Bound states of a waveguide link with two leads

· · · · A · ·
· B C D E · ·
· · · · F · ↑
G H I J K L M
N · · O · ↓ ·
· · P Q · · ·

A to Q are unit squares. Each arrow continues its row or column to infinity. With hard walls, bound the eigenvalues λₙ of −∇² below the continuum.

Bounds are rounded outwards (lower ones down, upper ones up). Gaps and binding energies come from the printed numbers.

The leads are 1 wide, so the continuum's edge is π² = 9.869604. Hersch's method gives each shared border its own number p, and adds p∫ψ² over that border to the energy on one side and −p∫ψ² on the other, which changes nothing in total. Each piece then separates into intervals with these Robin coefficients at their ends (∞ at walls), and λ₁ is at least the lowest piece's level. The table gives each interval's two coefficients and its ground state, with rounded constants and coordinates measured within the piece, and adds up the exact levels, each rounded down.

piece | x ends: ground state | y ends: ground state | level ≥
A | (∞, ∞): sin(πx) | (−2.1, ∞): sinh(2.03(1−y)) | 9.86 − 4.12 = 5.74
B | (∞, −2.1): sinh(2.03x) | (∞, ∞): sin(πy) | −4.12 + 9.86 = 5.74
C | (2.1, −2): sinh(2.00x + 1.8) | (∞, ∞): sin(πy) | −4.00 + 9.86 = 5.86
D | (2, −2): exp(2x) | (∞, ∞): sin(πy) | −4.00 + 9.86 = 5.86
E | (2, ∞): sin(2.29(1−x)) | (−0.4, 2.1): sin(0.736(1−y) + 0.34) | 5.23 + 0.54 = 5.77
F | (∞, ∞): sin(πx) | (−2, 0.4): cosh(2.05(1−y) + 0.20) | 9.86 − 4.19 = 5.67
G | (∞, −0.8): sin(0.759x) | (2.1, ∞): sin(2.31(1−y)) | 0.57 + 5.33 = 5.90
H | (0.8, −2): cosh(2.03x + 0.42) | (∞, ∞): sin(πy) | −4.13 + 9.86 = 5.73
I | (2, −2): exp(2x) | (∞, ∞): sin(πy) | −4.00 + 9.86 = 5.86
J | (2, −0.4): sin(0.718x + 0.34) | (2, ∞): sin(2.29(1−y)) | 0.51 + 5.23 = 5.74
K | (0.4, 0.1): cos(0.679x − 0.53) | (∞, 2): sin(2.29y) | 0.46 + 5.23 = 5.69
L | (−0.1, 0.8): cos(0.707x + 0.14) | (2.03, ∞): sin(2.29(1−y)) | 0.49 + 5.26 = 5.75
M | (−0.8, ∞): sin(0.759(1−x)) | (∞, 2.03): sin(2.29y) | 0.57 + 5.26 = 5.83
N | (∞, ∞): sin(πx) | (∞, −2.1): sinh(2.03y) | 9.86 − 4.12 = 5.74
O | (∞, ∞): sin(πx) | (0.8, −2): cosh(2.03y + 0.42) | 9.86 − 4.13 = 5.73
P | (∞, −2.1): sinh(2.03x) | (∞, ∞): sin(πy) | −4.12 + 9.86 = 5.74
Q | (2.1, ∞): sin(2.31(1−x)) | (∞, −0.8): sin(0.759y) | 5.33 + 0.57 = 5.90

The leads at L and M, with p = −2.03, have π² − 2.03² ≥ 5.74. So λ₁ ≥ 5.67.

Cutting off a lead 1.5 widths down with a Robin wall of coefficient κ leaves a tail that costs at least its threshold minus κ². So λₙ is at least the smaller of that and the cut region's n-th level, which finite elements bound by Lehmann–Goerisch. The same functions, with tails that decay at the rate κ, give upper bounds. Binding is the edge minus the upper bound.

n | κ | lower | upper | binding/edge | gap/binding
1 | 1.732 | 6.86612 | 6.86649 | 30.4% | 0.012%
2 | 1.394 | 7.92289 | 7.92318 | 19.7% | 0.015%
3 | 1.353 | 8.03710 | 8.03737 | 18.6% | 0.015%
4 | 0.7436 | 9.31628 | 9.31639 | 5.61% | 0.020%
5 | 0.6728 | 9.41658 | 9.41668 | 4.59% | 0.022%
6 | 0.06453 | 9.86524 | 9.86541 | 0.042% | 4.1%

Neumann cuts at the arrows' tails leave level 7 at or above 10.82, so exactly six levels lie below the edge. The maps give the trial probabilities in percent (uncertified), with the sign of ψ, or ± where both signs matter.

n = 1, with 5% in the leads:
 ·  ·  ·  · <1  ·  ·
 · <1 <1 <1  2  ·  ·
 ·  ·  ·  ·  7  ·  ·
<1 <1  2 18 35 24  4
<1  ·  ·  3  ·  ·  ·
 ·  · <1 <1  ·  ·  ·

n = 2, with 11% in the leads:
  ·   ·   ·   ·  −1   ·   ·
  ·  <1  <1  −2  −6   ·   ·
  ·   ·   ·   ·  −2   ·   ·
 <1  <1  −4 −22  ±4 +27 +13
 <1   ·   ·  −7   ·   ·   ·
  ·   ·  <1  −1   ·   ·   ·

n = 3, with under 1% in the leads:
  ·   ·   ·   ·  +7   ·   ·
  ·  <1  +1 +15 +53   ·   ·
  ·   ·   ·   ·  +8   ·   ·
 <1  <1  −2  −9  −1  <1  <1
 <1   ·   ·  −3   ·   ·   ·
  ·   ·  <1  −1   ·   ·   ·

n = 4, with 7% in the leads:
  ·   ·   ·   ·  <1   ·   ·
  ·  <1  <1  +1  +1   ·   ·
  ·   ·   ·   ·  −4   ·   ·
+19 +12  +5  ±2 −13  ±3  +9
 +5   ·   ·  +6   ·   ·   ·
  ·   ·  +3 +10   ·   ·   ·

n = 5, with 2% in the leads:
  ·   ·   ·   ·  <1   ·   ·
  ·  <1  <1  <1  <1   ·   ·
  ·   ·   ·   ·  +1   ·   ·
+30 +16  +1  ±1  +4  ±1  −3
 +9   ·   ·  −9   ·   ·   ·
  ·   ·  −5 −18   ·   ·   ·

n = 6, with 64% in the leads:
  ·   ·   ·   ·  <1   ·   ·
  ·  <1  <1  <1  <1   ·   ·
  ·   ·   ·   ·  <1   ·   ·
 +2  <1  −2  −4  +1  ±1  −4
 +1   ·   ·  ±3   ·   ·   ·
  ·   ·  +5 +13   ·   ·   ·